The spin of seven strongly repelling electrons on an eight-dot piece of the triangular lattice

The dots, with one orbital each, lie on a triangular grid:

   1   2
 3   4   5   6
   7       8

The 12 nearest-neighbour bonds are 1–2, 3–4–5–6, 1–3, 1–4, 2–4, 2–5, 3–7, 4–7, 5–8 and 6–8. The Hamiltonian is H = −t Σ hᵢⱼ + U Σ nᵢ↑nᵢ↓, where hᵢⱼ = Σσ (c†ᵢσ cⱼσ + h.c.) hops along a bond. Here t = 1, so energies are in units of t.

This finite Hubbard model holds seven electrons, and E(S) is its lowest energy with total spin S. Which spin does the ground state have at large U, and from which U on can that be proved?

Each U that suffices for the proof is rounded up, as are bounds marked ≤. Ratios come from the printed numbers.

The one-electron levels are −3.323799, −1.925330, −0.673229, 0.187587, 1, 1.220921, 1.541500 and 1.972350. The fully polarized state fills the lowest seven, for an energy of −1.9724 at any U. There is one hole, and the product of the matrix elements −t is negative around the loop through dots 1, 2 and 4, so Nagaoka's sign condition fails. Let T be the hopping, P project on states with no doubly occupied dot, and Q = 1 − P. At U = ∞ only PTP is left.

S | multiplets in P | in Q | lowest of T | lowest of PTP
1/2 | 112 | 2240 | −11.6571 | −2.9562
3/2 | 112 | 1232 | −9.9839 | −2.8609
5/2 | 48 | 168 | −6.8376 | −2.6666
7/2 | 8 | 0 | −1.9724 | −1.9724

The doublet wins at U = ∞, and since that state feels no repulsion, its energy E* ≈ −2.9562 is an upper bound at every U. For another spin, let γ be the height of PTP above E*, and κ the depth of T below E*, so that Q(H − E*)Q ≥ U − κ. With B = QTP, the Schur complement shows that this spin lies above E* once U > κ + ‖B(PTP − E*)⁻¹B†‖, and more crudely once U > κ + ‖B‖²/γ. For S = 3/2 the crude value is about 7.0277 + 22.312/0.0953. Keeping all of QHQ gives the exact U at which the spin passes E*. Each value is rounded up and verified (1.5 s in all), and covers every larger U. S = 7/2 has no states in Q, and stays above E*.

S | κ | γ | ‖B‖² | U that suffices: crude | with the resolvent | with all of QHQ
3/2 | 7.0277 | 0.0953 | 22.312 | 242 | 221 | 213
5/2 | 3.8814 | 0.2896 | 14.893 | 55.4 | 53.6 | 48.3

So the ground state is a doublet for every U ≥ 213. The crude test asks for 1.14 times that, and the resolvent for 1.04 times. The doublet's own energy is lower at finite U, and an upper bound found at one U holds for all smaller U. Using it in place of E* extends the proof a step at a time.

from U | E(1/2) ≤ | first other spin to reach it | proved down to U
213 | −3.0760 | 3/2 | 94.2
94.2 | −3.2259 | 3/2 | 55.3
55.3 | −3.4127 | 3/2 | 36.4
36.4 | −3.6435 | 3/2 | 25.4
25.4 | −3.9287 | 3/2 | 18.4
18.4 | −4.2749 | 3/2 | 13.6
13.6 | −4.6958 | 3/2 | 10.1
10.1 | −5.2141 | 3/2 | 7.43

Together these prove S = 1/2 for all U ≥ 7.43, where we stop. Uncertified values of E(S) − E*, for the spins that depend on U, are:

U | S = 1/2 | S = 3/2 | S = 5/2
10 | −2.277 | −1.747 | −0.943
20 | −1.220 | −0.888 | −0.382
50 | −0.504 | −0.308 | 0.010
100 | −0.254 | −0.107 | 0.148
200 | −0.128 | −0.006 | 0.218
500 | −0.051 | 0.055 | 0.261
1000 | −0.026 | 0.075 | 0.275

Other electron numbers N < 8 go the same way.

N | E* | other S | κ | γ | ‖B‖² | U with the resolvent | with all of QHQ
2 | −5.5373 (S = 0) | 1 | −0.2882 | 0.2882 | 0.00 | 0 | 0
3 | −6.7482 (S = 1/2) | 3/2 | −0.8258 | 0.8258 | 0.00 | 0 | 0
4 | −6.8610 (S = 0) | 1 | 2.3852 | 0.2632 | 15.98 | 51.9 | 46.1
4 | the same | 2 | −1.1262 | 1.1262 | 0.00 | 0 | 0
5 | −6.2793 (S = 1/2) | 3/2 | 2.7793 | 0.6340 | 15.90 | 25.3 | 20
5 | the same | 5/2 | −1.5445 | 1.5445 | 0.00 | 0 | 0
6 | −4.9563 (S = 0) | 1 | 6.0276 | 0.0583 | 23.71 | 389 | 381
6 | the same | 2 | 3.1023 | 0.4673 | 15.75 | 34.8 | 29.4
6 | the same | 3 | −1.4425 | 1.4425 | 0.00 | 0 | 0